Solvable potentials from below for a three-term power-law potential in three dimensions

(a) A particle in three dimensions has H = −∇² + V with V = 9r² + 9r + 1/r (ħ²/2m = 1). E₀ < E₁ < … are its levels among radial states. Bound the first levels from below, each by its own solvable potential, and enclose the spacing E₁ − E₀.
(b) E₀ < E₁ < … are its levels with angular momentum ℓ = 3. The rest is as in (a).

Bounds are rounded outwards (lower ones down, upper ones up). Percentages and bounds on E₁ − E₀ come from the rounded numbers as printed.

(a) Here ∇²ψ = ψ″ + 2ψ′/r, with weight r².

By the min–max principle, V ≥ V₀ + C everywhere puts each level at least C above the matching level of V₀. The best V₀ can differ for each n.

Level n = 0. The harmonic potential V₀ = 9r² has levels eₙ = 3(4n + 3). Since
  r(V − V₀ − 6) = 9r² − 6r + 1 = 9(r − 1/3)² ≥ 0
min–max gives E₀ ≥ 9 + 6 = 15.

Level n = 1. With the same comparison to V₀ = 9r², min–max gives E₁ ≥ 21 + 6 = 27.

Level n = 2. With the same comparison to V₀ = 9r², min–max gives E₂ ≥ 33 + 6 = 39.

Upper bounds. The eigenvalues of H on any two-dimensional subspace, its Ritz values, lie above E₀ and E₁ in turn. Take φ = r² e^(−5r) and the orthogonal χ = (r − 7/10)φ. Matrix elements are taken as (g, Hh) = ∫(g′h′ + Vgh). Averaging over the normalized φ², ⟨rⁿ⁺¹⟩/⟨rⁿ⟩ = (n + 7)/10, so ⟨1/r²⟩ = 10/3, ⟨1/r⟩ = 5/3, ⟨r⟩ = 7/10, ⟨r²⟩ = 14/25, ⟨r³⟩ = 63/125 and ⟨r⁴⟩ = 63/125. Then
  (φ, Hφ) = ⟨9r² + 9r + 25 − 19/r + 4/r²⟩ = 126/25 + 63/10 + 25 − 95/3 + 40/3 = 2701/150
  (φ, Hχ) = ⟨9r³ + 27r²/10 + 187r/10 − 83/2 + 193/(10r) − 14/(5r²)⟩ = 567/125 + 189/125 + 1309/100 − 83/2 + 193/6 − 28/3 = 707/1500
  (χ, Hχ) = ⟨9r⁴ − 18r³/5 + 1681r²/100 − 5959r/100 + 1097/20 − 1771/(100r) + 49/(25r²)⟩ = 567/125 − 1134/625 + 11767/1250 − 41713/1000 + 1097/20 − 1771/60 + 98/15 = 34333/15000
  ‖χ‖² = ⟨r² − 7r/5 + 49/100⟩ = 14/25 − 49/50 + 49/100 = 7/100
The Ritz values solve (E − 2701/150)(E − 34333/1050) = 71407/22500, so E₀ ≤ 2662/105 − √((2571/350)² + 71407/22500) < 17.8 and E₁ ≤ 2662/105 + √((2571/350)² + 71407/22500) < 33.0.

So 15.0 ≤ E₀ ≤ 17.8 and 27.0 ≤ E₁ ≤ 33.0, which gives 9.2 ≤ E₁ − E₀ ≤ 18.0. Numerically (not certified) the levels are 16.64, 31.15 and 45.13, so the lower bounds 15.0, 27.0 and 39.0 miss by 11%, 29% and 42% of the first spacing.

(b) Writing ψ = r³Yf(r), with Y a spherical harmonic, makes f a radial function in 9 dimensions, with ∇²f = f″ + 8f′/r and weight r⁸.

Level n = 0. The isotonic potential V₀ = 9r² − 13/(4r²) has levels eₙ = 3(4n + 8). Since
  r²(V − V₀ − 79/6) = 9r³ − 79r²/6 + r + 13/4 = 9r(r − 11/12)² + (10/3)(r − 63/64)² + 41/2048 ≥ 0
min–max gives E₀ ≥ 24 + 79/6 = 223/6.

Level n = 1. The isotonic potential V₀ = 9r² − 13/(4r²) has levels eₙ = 3(4n + 8). Since
  r²(V − V₀ − 13) = 9r³ − 13r² + r + 13/4 = (r − 1)²(9r + 1) + 4(r − 3/4)² ≥ 0
min–max gives E₁ ≥ 36 + 13 = 49.

Level n = 2. The isotonic potential V₀ = 9r² − 6/r² has levels eₙ = 3(4n + 7). Since
  r²(V − V₀ − 78/5) = 9r³ − 78r²/5 + r + 6 = 9r(r − 6/5)² + 6(r − 1)² + r/25 ≥ 0
min–max gives E₂ ≥ 45 + 78/5 = 303/5.

Upper bounds. Take φ = r⁴ e^(−15r/2) and the orthogonal χ = (r − 17/15)φ. Averaging over the normalized φ², ⟨rⁿ⁺¹⟩/⟨rⁿ⟩ = (n + 17)/15, so ⟨1/r²⟩ = 15/16, ⟨1/r⟩ = 15/16, ⟨r⟩ = 17/15, ⟨r²⟩ = 34/25, ⟨r³⟩ = 646/375 and ⟨r⁴⟩ = 2584/1125. Then
  (φ, Hφ) = ⟨9r² + 9r + 225/4 − 59/r + 16/r²⟩ = 306/25 + 51/5 + 225/4 − 885/16 + 15 = 15351/400
  (φ, Hχ) = ⟨9r³ − 6r²/5 + 921r/20 − 521/4 + 1303/(15r) − 272/(15r²)⟩ = 1938/125 − 204/125 + 5219/100 − 521/4 + 1303/16 − 17 = 499/2000
  (χ, Hχ) = ⟨9r⁴ − 57r³/5 + 4741r²/100 − 9497r/50 + 14879/60 − 27251/(225r) + 4624/(225r²)⟩ = 2584/125 − 12274/625 + 80597/1250 − 161449/750 + 14879/60 − 27251/240 + 289/15 = 118501/30000
  ‖χ‖² = ⟨r² − 34r/15 + 289/225⟩ = 34/25 − 578/225 + 289/225 = 17/225
The Ritz values solve (E − 15351/400)(E − 355503/6800) = 2241009/2720000, so E₀ ≤ 61647/1360 − √((11817/1700)² + 2241009/2720000) < 38.4 and E₁ ≤ 61647/1360 + √((11817/1700)² + 2241009/2720000) < 52.4.

So 37.1 ≤ E₀ ≤ 38.4 and 49.0 ≤ E₁ ≤ 52.4, which gives 10.6 ≤ E₁ − E₀ ≤ 15.3. Numerically (not certified) the levels are 38.21, 51.95 and 65.50, so the lower bounds 37.1, 49.0 and 60.6 miss by 8.1%, 21% and 36% of the first spacing.